Classical spins with pseudo-dipolar and Dzyaloshinskii–Moriya terms on the bcc lattice, with J₁, P₁, D₁ and J₃

The infinite bcc lattice consists of the integer points (x, y, z) with all three coordinates even or all odd, with metric R² = x² + y² + z². Each site has a classical unit vector S in three dimensions, and each pair of class 1 has the energy J₁ S·S′ + P₁(n·S)(n·S′) + D₁ n·(S×S′) and each pair of class 3 has the energy J₃ S·S′. For the separation (x, y, z) from S to S′, n is the shortest integer vector along it.

class | R² | example | pairs per site
1 | 3 | (0,0,0) to (1,1,1) | 4
3 | 8 | (0,0,0) to (2,2,0) | 6

Bound the ground-state energy per site, E₀, for (J₁, P₁, D₁, J₃) = (−4, −2, −4, 1), (5, −3, 6, −1), (1, −1, −5, 1) and (1, 2, −1, 2).

Decimal bounds are rounded outwards (lower ones down, upper ones up). Gaps come from the printed bounds.

The Luttinger–Tisza method relaxes |S| = 1 on every site to ⟨|S|²⟩ = 1 on average. The energy is then a quadratic form in Fourier modes, so E₀ ≥ min λ(k), where λ is the lowest eigenvalue of Λ = ½ Σ M e^(ik·r), summed over the separations r, with M the matrix of a bond S·MS′. Here k·r = ux + vy + wz. The nonzero upper entries are
Λ(x,x) = Λ(y,y) = Λ(z,z) = 4J₁ cos u cos v cos w + 4P₁ cos u cos v cos w + 2J₃(cos 2u cos 2v + cos 2u cos 2w + cos 2v cos 2w)
Λ(x,y) = −4P₁ sin u sin v cos w + 4D₁ i cos u cos v sin w
Λ(x,z) = −4P₁ sin u cos v sin w − 4D₁ i cos u sin v cos w
Λ(y,z) = −4P₁ cos u sin v sin w + 4D₁ i sin u cos v cos w

Symmetric points of the zone, with some exact eigenvalues, are:
k₁ = (0°, 0°, 0°): 4J₁ + 4P₁ + 6J₃ (×3)
k₂ = (180°, 0°, 0°): 6J₃ − 4J₁ − 4P₁ (×3)
k₃ = (90°, 90°, 0°): −4P₁ − 2J₃, −2J₃, 4P₁ − 2J₃
k₄ = (90°, 90°, 90°): 6J₃ (×3)

For (−4, −2, −4, 1), the largest singular value of M is 10 in class 1 and 1 in class 3, so term by term E₀ ≥ −4·10 − 6·1 = −46.
In floating point, λ = −18, 30, −10, 6 at the symmetric points. The least found is −26.5333, at k = (34.5°, 34.5°, 0°). A grid of N steps along each reciprocal period misses at most B(2π/N)²/8, where B sums bounds on Λ's second derivatives in those phases. With B = 108, the grids N = 8, 64, 8192 (refined only where needed, in interval arithmetic) have the least λ = −26.2843, −26.5284, −26.53328, and so prove E₀ ≥ −34.7, −26.66, −26.5333, in 5 s. The eigenvector there is elliptical, with axis ratio 0.89.
Coplanar spins, optimized in the 5-site cell with periods (1,1,1), (1,−1,1), (−5,1,5) (directions not listed), have energies per site, coupling by coupling, of (−10.46385, −6.70238, −10.72294, 1.42412) and E ≤ −26.4650. So −26.5333 ≤ E₀ ≤ −26.4650. Relative to the size of the upper bound, the gaps were 74% (terms) and 0.26% (Luttinger–Tisza).

For (5, −3, 6, −1), the largest singular value of M is √133 in class 1 and 1 in class 3, so term by term E₀ ≥ −4·√133 − 6·1 ≥ −52.14.
Here λ = 2, −14, −10, −6 at the symmetric points. The least found is −24.8826, at k = (125.9°, 0°, 0°). With B = 108, the grids N = 8, 64, 8192 have the least λ = −24.6274, −24.8691, −24.8826, and so prove E₀ ≥ −33.0, −25.00, −24.8827, in 0.6 s.
Coplanar spins with periods (2,0,0), (0,2,0), (1,1,3), pointing along [−1623,1168,0] at (0,0,0); [−20,−199,0] at (0,0,2); [1823,822,0] at (1,1,1), have energies (−10.0000, 6.0000, −20.7846, −0.00000002) and E ≤ −24.7846. Coplanar spins at azimuth k·r on the site at r, with k = (180°, 0°, 54.1°), all at polar angle 90° (as whenever none is given), turning right-handedly about (0,0,1) and averaged over a common phase, have energies (−11.7274, 7.0365, −19.4410, −0.7507) and E ≤ −24.8826. So −24.8827 ≤ E₀ ≤ −24.8826. The gaps were 110% (terms) and 0.00040% (Luttinger–Tisza, all from the grid and rounding).

For (1, −1, −5, 1), the largest singular value of M is √76 in class 1 and 1 in class 3, so term by term E₀ ≥ −4·√76 − 6·1 ≥ −40.88.
Here λ = 6, 6, −6, 6 at the symmetric points. The least found is −22, at k = (90°, 0°, 0°). With B = 84, the grids N = 8, 64, 8192 each have the least λ = −22, and so prove E₀ ≥ −28.5, −22.11, −22.0001, in 0.5 s.
Coplanar spins with periods (2,0,0), (0,2,0), (0,0,4), pointing along [0,1,0] at (0,0,0); [0,−1,0] at (0,0,2); [−1,0,0] at (1,1,1); [1,0,0] at (1,1,3), have energies (0, 0, −20, −2) and E = −22. So −22.0001 ≤ E₀ ≤ −22. The gaps were 86% (terms) and 0.00045% (Luttinger–Tisza, all from the grid and rounding).

For (1, 2, −1, 2), the largest singular value of M is 7 in class 1 and 2 in class 3, so term by term E₀ ≥ −4·7 − 6·2 = −40.
Here λ = 24, 0, −12, 12 at the symmetric points. The least found is −12.8876, at k = (118.1°, 61.9°, 0°). With B = 90, the grids N = 8, 64, 8192 have the least λ = −12.7853, −12.8876, −12.8876, and so prove E₀ ≥ −19.8, −13.00, −12.8877, in 2 s. The eigenvector there is elliptical, with axis ratio 0.33.
Noncoplanar spins, optimized in the 8-site cell with periods (0,2,0), (2,0,−2), (3,1,5) (directions not listed), have energies (−0.233350, −7.665569, −0.480850, −3.753029) and E ≤ −12.1327. So −12.8877 ≤ E₀ ≤ −12.1327. The gaps were 230% (terms) and 6.2% (Luttinger–Tisza).